Elementary eigenfunctions of an electron and the charges 7 and −3 at E = −2

An electron in ℝ³ has H = −½Δ − 7/r_A + 3/r_B in atomic units, with A and B fixed R apart. In ξ = (r_A+r_B)/R and η = (r_B−r_A)/R, some eigenfunctions are an exponential times a polynomial. At which distances does that happen for axial angular momentum 0 and energy −2? Which levels are these, and what bounds follow at other R?

Bounds are rounded outwards (lower ones down, upper ones up). Slacks come from the printed bounds.

Put p = R and ψ = f(ξ)g(η). Then 2r_Ar_B(H + 2) acts on fg as X + Y, where
X = −(ξ²−1)∂² − 2ξ∂ + p²(ξ²−1) − 4pξ and Y = −(1−η²)∂² + 2η∂ + p²(1−η²) − 10pη,
the last coefficients being R times the charges' sum 4 and difference 10. A solution needs Xf = αf and Yg = −αg. With s = ξ − 1, X acts as follows on the powers of s that multiply e^(−ps):
1 → −2p − 2ps,
s → −2 + (2p − 2)s.
So it keeps polynomials of degree 1. In w = −η − 1, −Y has the same form, and keeps those of degree 4:
1 → −8p − 8pw,
w → −2 + (−4p − 2)w − 6pw²,
w² → −8w − 6w² − 4pw³,
w³ → −18w² + (4p − 12)w³ − 2pw⁴,
w⁴ → −32w³ + (8p − 20)w⁴.

The leading minors of α minus the first tridiagonal matrix are
α + 2p,
α² + 2α − 4p².
The leading minors of α minus the second tridiagonal matrix are
α + 8p,
α² + 12pα + 2α + 32p²,
α³ + 12pα² + 8α² + 32p²α + 24pα + 12α − 192p²,
α⁴ + 8pα³ + 20α³ − 16p²α² + 64pα² + 108α² − 128p³α − 768p²α + 96pα + 144α − 1536p³ − 2304p²,
α⁵ + 40α⁴ − 80p²α³ + 508α³ − 2368p²α² + 2304α² + 1024p⁴α − 19968p²α + 2880α + 12288p⁴ − 46080p².
Eliminating α, the two determinants share a root, for p ≠ 0, exactly when 25p⁶ − 1106p⁴ + 11452p² − 5880 = 0. That has 3 positive roots. The zeros of f on ξ > 1 and of g on |η| < 1 then say which level it is, by Sturm's theorem, and it is named after its united-atom limit.

p ≈ 0.7358, R₀ in [0.7358, 0.73581], α ≈ −2.78: f ≈ (ξ+0.53)e^(−pξ) has no node and g ≈ (η+7.15)(η+3.65)(η+1.63)(η−0.72)e^(pη) has one node, so this is 2pσ.
p ≈ 3.911, R₀ in [3.9107, 3.9108], α ≈ 6.89: f ≈ (ξ−1.14)e^(−pξ) has one node and g ≈ (η+1.93)(η+1.35)(η+1.06)(η−0.91)e^(pη) has one node, so this is 3pσ.
p ≈ 5.330, R₀ in [5.3295, 5.3296], α ≈ −11.71: f ≈ (ξ+0.91)e^(−pξ) has no node and g ≈ (η+1.40)(η+1.07)(η−0.74)(η−0.96)e^(pη) has 2 nodes, so this is 3dσ.

By the virial theorem the product RE falls along a level as R grows. So (−2)R₀/R is a lower bound at every R < R₀, and an upper bound at every R > R₀. Here it is beside enclosures from long Laguerre and Legendre series with proved tails, the slack being its distance from their nearer end:
level | R | bound | enclosure | slack/(−E)
2pσ | 0.7 | E ≥ −2.103 | [−1.945, −1.944] | 8.1%
2pσ | 0.8 | E ≤ −1.839 | [−2.115, −2.114] | 13%
3pσ | 3.7 | E ≥ −2.114 | [−1.965, −1.964] | 7.6%
3pσ | 4 | E ≤ −1.955 | [−2.015, −2.014] | 2.9%
3dσ | 5 | E ≥ −2.132 | [−1.941, −1.940] | 9.8%
3dσ | 5.5 | E ≤ −1.938 | [−2.028, −2.027] | 4.4%